A donor in a parabolic wire and a transverse magnetic field

The confinement has ω_x = 0.5 and ω_z = 0.5, and B = 0.25 lies along z. In effective atomic units and without spin, H = ½(p + A)² + 0.125x² + 0.125z² − 1/r, with A = (0, 0.25x, 0). Enclose E, the lowest level with odd parity under (x, y) → (−x, −y) and even parity under z → −z, in the 3D continuum.

Bounds, including intermediate ones, are rounded outwards (lower ones down, upper ones up). Gaps and percentages come from the printed numbers.

Expanded, H = H₀ − 1/r with H₀ = ½p² + (5/32)x² + 0.125z² + 0.25x p_y. Its normal modes have Ω⁴ − 0.3125Ω² = 0, or Ω = 0 and 0.5590; Ω = 0.5 along z. So its spectrum in the sector starts at E₀ ≈ 0.5295.

By the diamagnetic inequality, 0.425(p + A)² − 1/r ≥ −0.5/0.85. The rest of H is at least 0.1954, so E ≥ −0.3929. Giving 0.275p² to the attraction puts its level n = 2 at −0.125/0.55. Then H₀ − 0.275p² has Ω⁴ − (9/64)Ω² = 0, or Ω = 0 and 0.375; Ω = 0.3354 along z, so it's at least 0.3552. Together, E ≥ 0.1279. From above, the trial function r e^(−λr) with nℓ, m = 2p, −1 has ⟨H⟩ = 0.5λ² − 0.5λ − 0.125 + 0.65625/λ², and λ = 1.2 gives E ≤ 0.4508.

To prove E ≥ ε, show that H − ε has no negative eigenvalue. For a share t of the kinetic energy, write H − ε = [t(p² + λ²)/2 − 1/r] + W. The bracket is diagonal in the Sturmians, which are Coulomb functions with the common exponent λ and ⟨1/r⟩ = 1. Its entries are tλn − 1, with n = radial nodes + ℓ + 1, so only the first few are negative. If W ≥ 0, then W ≥ WP(PWP)⁻¹PW for any projector P (Aronszajn), and with P on a few Sturmians that leaves a finite matrix.

Now P takes all Sturmians with n ≤ N. The upper bound is Rayleigh–Ritz's in the same shells, with its own λ, and both are checked in interval arithmetic.
N | functions | λ | t | lower | upper | gap/binding | seconds, given λ
2 | 2 | 1.3 | 0.32 | 0.166 | 0.37 | 0.70 | 0.03
3 | 4 | 1 | 0.42 | 0.192 | 0.324 | 0.45 | 0.03
4 | 10 | 1.5 | 0.23 | 0.204 | 0.264 | 0.20 | 0.03
6 | 28 | 1.5 | 0.215 | 0.226 | 0.2428 | 0.057 | 0.05
8 | 60 | 1.5 | 0.21 | 0.2319 | 0.2382 | 0.022 | 0.05
11 | 140 | 1.5 | 0.209 | 0.23578 | 0.23703 | 0.0043 | 0.3
15 | 336 | 2 | 0.128 | 0.23655 | 0.236700 | 5.1e-4 | 2
17 | 480 | 2 | 0.128 | 0.236635 | 0.236680 | 1.5e-4 | 3
With E₀ ≈ 0.5295085, the binding energy obeys 0.292828 ≤ E₀ − E ≤ 0.292874, and relative gaps use its lower end. The earlier lower bounds fall short of the best upper one by 215% (diamagnetic inequality) and 37% (shared kinetic energy). For a host like ZnSe (mass 0.16, permittivity 9) the energy unit is 53.8 meV, so this level lies about 15.8 meV below E₀ at 18.6 T.

Keeping only the lowest angular momenta, at N = 11 and the same λ, with t searched afresh:
max ℓ | its weight in ψ at N = 17 (uncertified) | lower | upper
1 | 0.8872 | 0.185 | 0.306
3 | 0.0946 | 0.219 | 0.254
5 | 0.0149 | 0.2302 | 0.2413
7 | 0.0027 | 0.2343 | 0.2380

The best Ritz function's moments (uncertified), with the first trial's in brackets, are ⟨1/r⟩ ≈ 0.450 (0.600), ⟨x²⟩ ≈ 0.977 (2.08), ⟨y²⟩ ≈ 6.77 (2.08), ⟨z²⟩ ≈ 0.876 (1.04) and ⟨L_z⟩ ≈ −0.257 (−1.00).

Other levels, bounded the same way:
sector | level | lower | upper | level − E ≥ | ≤
even m, even in z | 1 | −0.32163 | −0.32158 | −0.55831 | −0.55821
even m, odd in z | 1 | 0.56065 | 0.56067 | 0.32397 | 0.32404
odd m, odd in z | 1 | 0.79994 | 0.80092 | 0.56326 | 0.56429

Varying a factor on the confining frequencies:
factor | E₀ | binding at least | at most
0.3 | 0.2208 | 0.29552 | 0.29554
0.7 | 0.3901 | 0.29152 | 0.29157
1 | 0.5295 | 0.29282 | 0.29288
1.4 | 0.7217 | 0.29856 | 0.29903
So the binding energy isn't monotonic in it.